Onsager's bound for 100 line charges in a quartic trap

100 classical line charges (or point vortices) move in a plane, each of charge q = 1. A pair at distance r has the energy −qq′ ln r, and the trap gives each particle ρ⁴/4 − 4ρ²/2, where ρ is its distance from the centre. Enclose the lowest energy E₀.

Bounds are rounded outwards (lower ones down, upper ones up). Gaps come from the printed bounds.

Onsager's idea is to smear each charge over a disc of radius a. By Newton's theorem that can only lower the repulsions, and it adds the self-energy q²(1/8 − ½ ln a). The result is a charged fluid, whose energy is convex in its density, so it can't lie below the fluid's equilibrium.

Averaging over the disc takes ρ² to ρ² + (1/2)a² and ρ⁴ to ρ⁴ + 2a²ρ² + (1/3)a⁴. With a = 0.27 (the best in a scan by steps of 0.01), a disc in the well W = ρ⁴/4 − 4.0729ρ²/2 thus has the true trap energy minus 0.073786. In equilibrium Gauss's law puts the charge y = ρW′ = ρ⁴ − 4.0729ρ² within ρ, so the fluid runs from ρ = 2.0181 to R = 3.49881, where y = 100. Its energy ∫ (−y ln ρ + W) dy is the rise of 0.1875ρ⁸ − 2.37586ρ⁶ + 6.22069ρ⁴ between them, less 5000 ln R, which is −5471.91 with the unrounded edges and coefficients. Correcting 100 trap energies, and removing 100 self-energies of 0.77967, gives E₀ ≥ −5542.50. These other radii do worse:
a | coefficient of ρ²/2 | inner edge | outer edge | self-energy | lower bound
0.07 | −4.0049 | 2.001 | 3.493 | 1.4546 | −5586.2
0.17 | −4.0289 | 2.007 | 3.495 | 1.011 | −5550.2
0.37 | −4.1369 | 2.034 | 3.504 | 0.6221 | −5549.3
0.47 | −4.2209 | 2.054 | 3.512 | 0.5025 | −5566.8
0.67 | −4.4489 | 2.109 | 3.531 | 0.3252 | −5629.0

The best of 300 numerical descents gives −5542.50 ≤ E₀ ≤ −5540.57. Its particles lie at these ρ:
fluid | crystal | 2a | median distance to the nearest particle
2.02–3.50 | 20 at 2.38–2.39, 33 at 2.85–2.92, 47 at 3.29–3.32 | 0.54 | 0.44

Overlapping discs account for 13.2% of the gap (uncertified, from unrounded values): 127 pairs within 0.54, the closest at 0.42. The rest is the smeared crystal's energy above the fluid's. Relative to Σq² = 100, the gap is 1.9%.